Stark shift of 1,1-difluorosiletane at 1 kV/cm

Treat 1,1-difluorosiletane (SMILES F[Si]1(F)CCC1), in one puckered conformation, as a rigid rotor with principal axes a, b and c, ignoring nuclear spin and any torsion or inversion (whose tunnelling can average away a component of a real dipole). Its calculated dipole (B3LYP/def2-SVPD) is 2.61 D along the a axis and 0.4 D along the b axis. With no angular momentum about the field, a state is a function of the field's direction n = (x, y, z) in the frame (a, b, c). In GHz, with its rounded rotational constants, a coupling of 0.5034 per D·kV/cm and L = −i n×∇ on the unit sphere,

H = 4.28 L_x² + 2.34 L_y² + 2.16 L_z² − 1.31x − 0.2y.

Bound its lowest eigenvalue E, and how well 1 kV/cm orients the dipole. All claims are about this model, not about experiment.

Bounds, including derived ones and any figure marked "at least", are rounded outwards (lower ones down, upper ones up), and the field term's minimum is rounded down. Gaps and percentages come from the printed bounds.

The field term alone gives E ≥ −1.32518. To use the kinetic energy, take Barta's bound E ≥ min Hψ/ψ with ψ = exp(k·n). The linear part of this local energy is (4.5k_x − 1.31)x + (6.44k_y − 0.2)y, when k_z = 0, and the rest is −4.28(n×k)_x² − 2.34(n×k)_y² − 2.16(n×k)_z². Cancelling the linear part, with k ≈ (0.291, 0.0311, 0), proves E ≥ −0.2025. The better choice k = (0.27, 0.03, 0) has

Hψ/ψ ≈ −0.095x − 0.0068y − 0.00194x² + 0.03499xy − 0.15746y² − 0.17444z².

Add 0.1745(x² + y² + z² − 1), which is zero, and complete the squares:

0.1726(x + 0.1014y − 0.2753)² + 0.01526(y + 0.09279)² + 6.2×10⁻⁵ z² − 0.18771.

Done in exact fractions, this gives E ≥ −0.1878.

From above, k = (0.285, 0.03, 0) has |⟨n⟩| = coth 2|k| − 1/(2|k|) = 0.1869925, with |k| = 0.2865746, and energy (0.1869925/0.2865746)(2.25·0.285² + 3.22·0.03² − 1.31·0.285 − 0.2·0.03). Hence E ≤ −0.12638.

For a convergent ladder, keep the spherical harmonics up to J, and within the rest replace the field term by its minimum, about −1.32518. That lowers H and leaves only shell J + 1 coupled; higher shells lie above 2.16(J + 2)(J + 3) − 1.32518. At J = 0 the coupled levels solve E = −1.31²/[3(3.175 − E)] − 0.2²/[3(5.115 − E)], the rest of shell 1 lies at 5.295, and the bound is the least of all these.

J | lower | Ritz (upper) | gap/|E| | time
0 | −0.18 | 0 | 142% | 6 ms
1 | −0.1267 | −0.1256 | 0.87% | 6 ms
2 | −0.1266018 | −0.1266006 | 0.00095% | 5 ms
3 | −0.12660173 | −0.12660172 | 7.9×10⁻⁶% | 6 ms

So the exponentials miss E by 48% from below and 0.18% from above, and the ladder passes them at J = 0 and J = 2. Second-order perturbation theory, −(1.31²/4.5 + 0.2²/6.44)/3 = −0.12919, is too low by at least 0.0025. Harmonic libration about the field, with quanta 2.393 and 2.514, gives half their sum less 1.32518, or 1.1283, too high by at least 1.2. Taken alone, the dipole along a gives [−0.12460, −0.12459] and the dipole along b gives [−0.0020700, −0.0020699]; their sum is too low by at least 5.8×10⁻⁵.

E is concave in the field, and its slope against the relative field is −√(1.31² + 0.2²)⟨cos⟩, for the angle between dipole and field. At 0.99 and 1.01 kV/cm it is at least −0.124131 and −0.129096, against at most −0.126601 midway. So (−0.124131 + 0.126601)/0.01 ≤ √(1.31² + 0.2²)⟨cos⟩ ≤ (−0.126601 + 0.129096)/0.01, and for 1,1-difluorosiletane ⟨cos⟩ lies in [0.1863, 0.1883]. The last Ritz state has ⟨n⟩ = (0.186, 0.02, 0), uncertified, for a dipole along (0.989, 0.151, 0). The next eigenvalue of this H, 4.5 above E without a field, lies in [4.572754, 4.572756] by the last row's matrices, which is 4.69935 to 4.69936 above it.

Gaps and ratios use the printed bounds unless stated. Intermediate decimals and uncertified values are each rounded from full precision, but the libration estimate uses the printed ones. The comparisons with E use the table's best bounds, which are tighter than the worked exponentials'.